Uncertainty principles compared for a quadratic potential with a 1/r⁴ core in four dimensions

(a) A particle in four dimensions has H = −∇² + V with V = 9r² + 1/r⁴ (ħ²/2m = 1). E₀ is its lowest energy. Find which inequalities for the kinetic energy T bound E₀, and how well.
(b) As in (a), with V = 9r² + 2/r⁴.

Bounds are rounded outwards (lower ones down, upper ones up). Gaps and percentages come from the rounded numbers as printed.

(a) The ground state has no node, so work among radial states. Here ∇²ψ = ψ″ + 3ψ′/r, with weight r³.

The radial field r^q has divergence (q + 3)r^(q − 1), so Cauchy–Schwarz gives 4T⟨r^(2q)⟩ ≥ (q + 3)²⟨r^(q − 1)⟩². The power means ⟨r^k⟩^(1/k) grow with k.

Hardy, q = −1. T ≥ ⟨1/r²⟩, so H ≥ U = 9r² + 1/r² + 1/r⁴, and
  r⁴(U − 39/4) = 9r⁶ − 39r⁴/4 + r² + 1 = (r² − 2/3)²(9r² + 9/4) ≥ 0
gives E₀ ≥ 39/4 = 9.75.

Coulomb, q = 0. With s = 1/⟨1/r⟩, T ≥ 9/(4s²), while ⟨r²⟩ ≥ s² and ⟨1/r⁴⟩ ≥ 1/s⁴. So ⟨H⟩ ≥ F = 9s² + 9/(4s²) + 1/s⁴, and
  s⁴(F − 23/2) = 9s⁶ − 23s⁴/2 + 9s²/4 + 1 = 9s²(s² − 3/4)² + 2(s² − 45/64)² + 23/2048 ≥ 0
gives E₀ ≥ 23/2 = 11.5.

Heisenberg, q = 1. With s = √⟨r²⟩, T ≥ 4/s², while ⟨r²⟩ = s² and ⟨1/r⁴⟩ ≥ 1/s⁴. So ⟨H⟩ ≥ F = 9s² + 4/s² + 1/s⁴, and
  s⁴(F − 549/40) = 9s⁶ − 549s⁴/40 + 4s² + 1 = (s² − 5/6)²(9s² + 9/10) + (3/8)(s² − 1)² ≥ 0
gives E₀ ≥ 549/40 > 13.72.

Upper bound. The mean energy of any trial state is at least E₀. Take ψ = φ = r⁵ e^(−7r), so that ψ′/φ = 5/r − 7. Averaging over the normalized φ², ⟨rⁿ⁺¹⟩/⟨rⁿ⟩ = (n + 14)/14, so ⟨1/r⁴⟩ = 4802/2145, ⟨1/r²⟩ = 49/39, ⟨1/r⟩ = 14/13 and ⟨r²⟩ = 15/14. Then
  kinetic = ⟨49 − 70/r + 25/r²⟩ = 49 − 980/13 + 1225/39 = 196/39
  potential = ⟨9r² + 1/r⁴⟩ = 135/14 + 4802/2145 = 356803/30030
and E₀ ≤ 196/39 + 356803/30030 < 16.91.

So 13.72 ≤ E₀ ≤ 16.91, a gap of 37% of the zero-point energy (8.68). Numerically (uncertified) E₀ ≈ 16.857. On the same scale the lower bounds 9.75, 11.50 and 13.72 miss it by 82%, 62% and 36%, and the upper by 0.61%.

(b) Hardy, q = −1. T ≥ ⟨1/r²⟩, so H ≥ U = 9r² + 1/r² + 2/r⁴, and
  r⁴(U − 231/20) = 9r⁶ − 231r⁴/20 + r² + 2 = (r² − 5/6)²(9r² + 9/20) + 3(r² − 3/4)² ≥ 0
gives E₀ ≥ 231/20 = 11.55.

Coulomb, q = 0. With s = 1/⟨1/r⟩, T ≥ 9/(4s²), while ⟨r²⟩ ≥ s² and ⟨1/r⁴⟩ ≥ 1/s⁴. So ⟨H⟩ ≥ F = 9s² + 9/(4s²) + 2/s⁴, and
  s⁴(F − 13) = 9s⁶ − 13s⁴ + 9s²/4 + 2 = 9s²(s² − 5/6)² + 2(s² − 1)² ≥ 0
gives E₀ ≥ 13.

Heisenberg, q = 1. With s = √⟨r²⟩, T ≥ 4/s², while ⟨r²⟩ = s² and ⟨1/r⁴⟩ ≥ 1/s⁴. So ⟨H⟩ ≥ F = 9s² + 4/s² + 2/s⁴, and
  s⁴(F − 119/8) = 9s⁶ − 119s⁴/8 + 4s² + 2 = 9s²(s² − 1)² + (25/8)(s² − 4/5)² ≥ 0
gives E₀ ≥ 119/8 = 14.875.

Upper bound. Take ψ = φ = r⁶ e^(−15r/2), so that ψ′/φ = 6/r − 15/2. Averaging over the normalized φ², ⟨rⁿ⁺¹⟩/⟨rⁿ⟩ = (n + 16)/15, so ⟨1/r⁴⟩ = 1125/728, ⟨1/r²⟩ = 15/14, ⟨1/r⟩ = 1 and ⟨r²⟩ = 272/225. Then
  kinetic = ⟨225/4 − 90/r + 36/r²⟩ = 225/4 − 90 + 270/7 = 135/28
  potential = ⟨9r² + 2/r⁴⟩ = 272/25 + 1125/364 = 127133/9100
and E₀ ≤ 135/28 + 127133/9100 = 42752/2275 < 18.793.

So 14.875 ≤ E₀ ≤ 18.793, a gap of 46% of the zero-point energy (8.46). Numerically (uncertified) E₀ ≈ 18.7605. On the same scale the lower bounds 11.550, 13.000 and 14.875 miss it by 85%, 68% and 46%, and the upper by 0.38%.